Is Seidl's plan optimal for four particles with a Lorentzian repulsion?

On a continuous line, the unit cells from x = 0 to 13 have constant densities ρ = A 0.3, B 0.4, C 0.45, D 0.4, E 0.25, F 0.15, G 0.1, H 0.2, J 0.3, K 0.45, L 0.45, M 0.35, P 0.2. Pairs at distance d repel with w = 16/(d² + 16). V is the least mean repulsion of any plan, a joint distribution of the 4 positions with density ρ.

Bounds on V are rounded outwards (lower ones down, upper ones up), and percentages come from the printed numbers. Numbers after “at least” are rounded down, and those after “within” up, as is the constant κ.

With ∫xρ = 25.45 and ∫x²ρ ≈ 223.533, the mean d² of a pair is at most (2/3)(223.533 − 647.703/4) ≈ 41.07, which would need a fixed centre of mass. As w is falling and convex in d², V ≥ 1.682.

The running totals of ρ are 0.3, 0.7, 1.15, 1.55, 1.8, 1.95, 2.05, 2.25, 2.55, 3, 3.45, 3.8, 4. Seidl's plan puts particles where they reach t, t + 1, t + 2 and t + 3, for t uniform in (0, 1), moving linearly through
t | positions | repulsion, at the unrounded positions
0 | 0, 2.67, 6.5, 10 | 2.422
0.05 | 0.17, 2.78, 7, 10.11 | 2.421
0.15 | 0.5, 3, 7.5, 10.33 | 2.444
0.25 | 0.83, 3.25, 8, 10.56 | 2.471
0.3 | 1, 3.38, 8.17, 10.67 | 2.484
0.45 | 1.38, 3.75, 8.67, 11 | 2.496
0.55 | 1.63, 4, 9, 11.29 | 2.489
0.7 | 2, 4.6, 9.33, 11.71 | 2.472
0.8 | 2.22, 5, 9.56, 12 | 2.457
0.95 | 2.56, 6, 9.89, 12.75 | 2.372
1 | 2.67, 6.5, 10, 13 | 2.362
Integrating over t gives V ≤ 2.45515. The plan would be optimal if w were convex in d, but w is concave below d ≈ 2.31. The tangent at d = 4 stays under w down to 0, and using it on that stretch makes w convex and gives V ≥ 2.39837. The two differ because neighbours come within 2.29.

A plan on cell centres becomes a continuous one, with the same distances, when all particles slide together across their cells. This one gives V ≤ 2.469:
probability | cells | d | repulsion, rounded
0.05 | ADGL | 3, 6, 10, 3, 7, 4 | 0.640 + 0.308 + 0.138 + 0.640 + 0.246 + 0.500 = 2.472
0.2 | ADHL | 3, 7, 10, 4, 7, 3 | 0.640 + 0.246 + 0.138 + 0.500 + 0.246 + 0.640 = 2.410
0.05 | ADJL | 3, 8, 10, 5, 7, 2 | 0.640 + 0.200 + 0.138 + 0.390 + 0.246 + 0.800 = 2.414
0.1 | BDJM | 2, 7, 10, 5, 8, 3 | 0.800 + 0.246 + 0.138 + 0.390 + 0.200 + 0.640 = 2.414
0.15 | BEKL | 3, 8, 9, 5, 6, 1 | 0.640 + 0.200 + 0.165 + 0.390 + 0.308 + 0.941 = 2.644
0.1 | BEKM | 3, 8, 10, 5, 7, 2 | 0.640 + 0.200 + 0.138 + 0.390 + 0.246 + 0.800 = 2.414
0.05 | BFKP | 4, 8, 11, 4, 7, 3 | 0.500 + 0.200 + 0.117 + 0.500 + 0.246 + 0.640 = 2.203
0.15 | CCJM | 0, 6, 9, 6, 9, 3 | 1.000 + 0.308 + 0.165 + 0.308 + 0.165 + 0.640 = 2.586
0.1 | CFKP | 3, 7, 10, 4, 7, 3 | 0.640 + 0.246 + 0.138 + 0.500 + 0.246 + 0.640 = 2.410
0.05 | CGKP | 4, 7, 10, 3, 6, 3 | 0.500 + 0.246 + 0.138 + 0.640 + 0.308 + 0.640 = 2.472

For a lower bound, take any plan and round each coordinate up or down at random, independently and without bias, to a mesh of spacing h. That adds a variance of h²/6 on average, so if w″ ≤ κ the repulsion rises by at most κh²/6 for each pair, or κh² in all. Here w″ peaks at d² = 16, and κ = 0.0313 suffices. Whatever the plan, each cell's weight goes equally to its ends, giving node occupations m. So for any potential u on the nodes, the rounded plan costs at least the mesh bound, Σmu + min(repulsion − Σu), minimized over all their configurations. For h = 1, with an optimal u rounded:
x = 0, 1, 2, 3, 4, 5, 6, 7, 8, 9, 10, 11, 12, 13: m = 0.15, 0.35, 0.425, 0.425, 0.325, 0.2, 0.125, 0.15, 0.25, 0.375, 0.45, 0.4, 0.275, 0.1; u = 0.103, 0.346, 0.576, 0.741, 0.737, 0.733, 0.795, 0.733, 0.702, 0.706, 0.67, 0.462, 0.232, 0
Rounded down, Σmu is 2.2820 and the minimum is 0.1619, with particles at 2, 6, 10 and 13.

Finer meshes, with upper bounds from sliding plans across cells of side h (the best of which stands for V in gap/V), give
h | nodes | mesh bound | κh², rounded up | V ≥ | V ≤ | gap/V | time
1 | 14 | 2.443 | 0.032 | 2.411 | 2.469 | 2.4% | 0.02 s
1/2 | 27 | 2.4481 | 0.0079 | 2.4402 | 2.4541 | 0.57% | 0.06 s
1/4 | 53 | 2.4487 | 0.0020 | 2.4467 | 2.4502 | 0.14% | 0.4 s
1/8 | 105 | 2.44894 | 0.00049 | 2.44845 | 2.44932 | 0.036% | 4 s

In the finest mesh plan, particles can coincide, and the centre of mass has variance 0.59, against 0.75 in Seidl's. A particle's mean distance to its nearest neighbour, by its cell, is (uncertified)
cell | A | B | C | D | E | F | G | H | J | K | L | M | P
Seidl's plan | 2.51 | 2.42 | 2.90 | 2.40 | 2.57 | 3.11 | 3.44 | 2.83 | 2.40 | 2.52 | 2.71 | 2.35 | 2.72
mesh plan | 2.75 | 2.74 | 1.95 | 2.69 | 2.81 | 3.33 | 3.48 | 3.09 | 2.69 | 2.19 | 2.36 | 2.65 | 2.98

The best of these bounds are 2.44845 ≤ V ≤ 2.44932, so Seidl's plan is too high by at least 0.23%. Changing the range in w = s/(d² + s), and taking the better of the mesh h = 1/8 and the bounds from Seidl's plan:
s | V ≥ | V ≤ | Seidl's plan | which is
1 | 0.3573 | 0.3574 | 0.3574 | optimal, as the tangent at d = 1 leaves w unchanged at all its distances
6.25 | 1.47272 | 1.47334 | 1.47334 | within 0.043%, but not proved optimal
42.25 | 3.5659 | 3.5665 | 3.5956 | too high by at least 0.81%
144 | 4.8169 | 4.8172 | 4.8532 | too high by at least 0.74%